Uncertainty principles compared for a Coulomb-plus-linear potential on the half-line

(a) A particle on the half-line x > 0, with ψ(0) = 0, has H = −d²/dx² + V with V = 9x − 4/x (ħ²/2m = 1). E₀ is its lowest energy. Find which inequalities for the kinetic energy T bound E₀, and how well.
(b) As in (a), with V = 9x − 10/x.

Bounds are rounded outwards (lower ones down, upper ones up). Gaps and percentages come from the rounded numbers as printed.

(a) Writing ψ = xf(x) makes f a radial function in 3 dimensions, with ∇²f = f″ + 2f′/x and weight x².

The radial field x^q has divergence (q + 2)x^(q − 1), so Cauchy–Schwarz gives 4T⟨x^(2q)⟩ ≥ (q + 2)²⟨x^(q − 1)⟩². The power means ⟨x^k⟩^(1/k) grow with k.

Hardy, q = −1. T ≥ (1/4)⟨1/x²⟩, so H ≥ U = 9x − 4/x + 1/(4x²), and
  x²(U + 179/12) = 9x³ + 179x²/12 − 4x + 1/4 = (x − 1/8)²(9x + 269/32) + (841/96)(x − 27/232)² ≥ 0
gives E₀ ≥ −179/12 > −14.917.

Coulomb, q = 0. With s = 1/⟨1/x⟩, T ≥ 1/s², while ⟨x⟩ ≥ s and ⟨1/x⟩ = 1/s. So ⟨H⟩ ≥ F = 9s − 4/s + 1/s², and
  s²(F + 1/5) = 9s³ + s²/5 − 4s + 1 = (s − 2/5)²(9s + 1/5) + (36/5)(s − 11/30)² ≥ 0
gives E₀ ≥ −1/5 = −0.2.

Heisenberg, q = 1. With s = √⟨x²⟩, T ≥ 9/(4s²). But ⟨x⟩ ≤ s and ⟨1/x⟩ ≥ 1/s point the wrong way for 9x and −4/x, so the minimum of 9s − 4/s + 9/(4s²), about 4.979, is not shown to be a bound. Numerically it lies above E₀.

Sharing T. A share α holds off the attraction, as αT − 4⟨1/x⟩ ≥ −4/α by q = 0, and the rest uses q = 1/2, with s = ⟨x⟩ and T ≥ 25/(16s²). The best share is near 0.73. For α = 2/3 the rest is at least F = 9s + 25/(48s²), and
  s²(F − 105/16) = 9s³ − 105s²/16 + 25/48 = (s − 1/2)²(9s + 3/4) + (27/16)(s − 4/9)² ≥ 0
gives E₀ ≥ −6 + 105/16 = 9/16 > 0.562.

Upper bound. The mean energy of any trial state is at least E₀. The state f = e^(−ax) has ⟨xⁿ⁺¹⟩/⟨xⁿ⟩ = (n + 3)/(2a), and kinetic energy a². So ⟨H⟩ = a² + 27/(2a) − 4a, which has a minimum near a = 2.84, and a = 3 gives E₀ ≤ 9 + 9/2 − 12 = 3/2 = 1.5.

A more flexible state does better. Take f = (1 + 8x/3)φ with φ = e^(−4x), so that f′/φ = −32x/3 − 4/3. Averaging over the normalized φ², ⟨xⁿ⁺¹⟩/⟨xⁿ⟩ = (n + 3)/8, so ⟨1/x⟩ = 4, ⟨x⟩ = 3/8, ⟨x²⟩ = 3/16 and ⟨x³⟩ = 15/128. Then
  norm = ⟨64x²/9 + 16x/3 + 1⟩ = 4/3 + 2 + 1 = 13/3
  kinetic = ⟨1024x²/9 + 256x/9 + 16/9⟩ = 64/3 + 32/3 + 16/9 = 304/9
  potential = ⟨64x³ + 48x² − 175x/9 − 64/3 − 4/x⟩ = 15/2 + 9 − 175/24 − 64/3 − 16 = −225/8
and E₀ ≤ (304/9 − 225/8)/(13/3) = 407/312 < 1.305.

So 0.562 ≤ E₀ ≤ 1.305, a gap of 9.5% of the kinetic energy (7.83). Numerically (uncertified) E₀ ≈ 1.2920. On the same scale the lower bounds −14.917, −0.200 and 0.562 miss it by 207%, 19% and 9.3%, and the upper bounds 1.500 and 1.305 by 2.7% and 0.17%.

(b) Hardy, q = −1. T ≥ (1/4)⟨1/x²⟩, so H ≥ U = 9x − 10/x + 1/(4x²), and
  x²(U + 797/8) = 9x³ + 797x²/8 − 10x + 1/4 = (x − 1/20)²(9x + 3973/40) + (6/5)(x − 3/80)² ≥ 0
gives E₀ ≥ −797/8 = −99.625.

Coulomb, q = 0. With s = 1/⟨1/x⟩, T ≥ 1/s², while ⟨x⟩ ≥ s and ⟨1/x⟩ = 1/s. So ⟨H⟩ ≥ F = 9s − 10/s + 1/s², and
  s²(F + 93/4) = 9s³ + 93s²/4 − 10s + 1 = (s − 1/5)²(9s + 44/5) + (361/20)(s − 18/95)² ≥ 0
gives E₀ ≥ −93/4 = −23.25.

Heisenberg, q = 1. With s = √⟨x²⟩, T ≥ 9/(4s²). But ⟨x⟩ ≤ s and ⟨1/x⟩ ≥ 1/s point the wrong way for 9x and −10/x, so the minimum of 9s − 10/s + 9/(4s²), about −7.341, is not shown to be a bound. Numerically it lies above E₀.

Sharing T. A share α holds off the attraction, as αT − 10⟨1/x⟩ ≥ −25/α by q = 0, and the rest uses q = 1/2, with s = ⟨x⟩ and T ≥ 25/(16s²). The best share is near 0.96. For α = 19/20 the rest is at least F = 9s + 5/(64s²), and
  s²(F − 27/8) = 9s³ − 27s²/8 + 5/64 = (s − 1/4)²(9s + 9/8) + 1/128 ≥ 0
gives E₀ ≥ −500/19 + 27/8 = −3487/152 > −22.9408.

Upper bound. The state f = e^(−ax) has ⟨xⁿ⁺¹⟩/⟨xⁿ⟩ = (n + 3)/(2a), and kinetic energy a². So ⟨H⟩ = a² + 27/(2a) − 10a, which has a minimum near a = 5.25, and a = 16/3 gives E₀ ≤ 256/9 + 81/32 − 160/3 = −6439/288 < −22.3576.

A more flexible state does better. Take f = (1 + x)φ with φ = e^(−6x), so that f′/φ = −6x − 5. Averaging over the normalized φ², ⟨xⁿ⁺¹⟩/⟨xⁿ⟩ = (n + 3)/12, so ⟨1/x⟩ = 6, ⟨x⟩ = 1/4, ⟨x²⟩ = 1/12 and ⟨x³⟩ = 5/144. Then
  norm = ⟨x² + 2x + 1⟩ = 1/12 + 1/2 + 1 = 19/12
  kinetic = ⟨36x² + 60x + 25⟩ = 3 + 15 + 25 = 43
  potential = ⟨9x³ + 18x² − x − 20 − 10/x⟩ = 5/16 + 3/2 − 1/4 − 20 − 60 = −1255/16
and E₀ ≤ (43 − 1255/16)/(19/12) = −1701/76 < −22.3815.

So −22.9408 ≤ E₀ ≤ −22.3815, a gap of 2.0% of the kinetic energy (27.5). Numerically (uncertified) E₀ ≈ −22.38459. On the same scale the lower bounds −99.6250, −23.2500 and −22.9408 miss it by 281%, 3.1% and 2.0%, and the upper bounds −22.3576 and −22.3815 by 0.098% and 0.011%.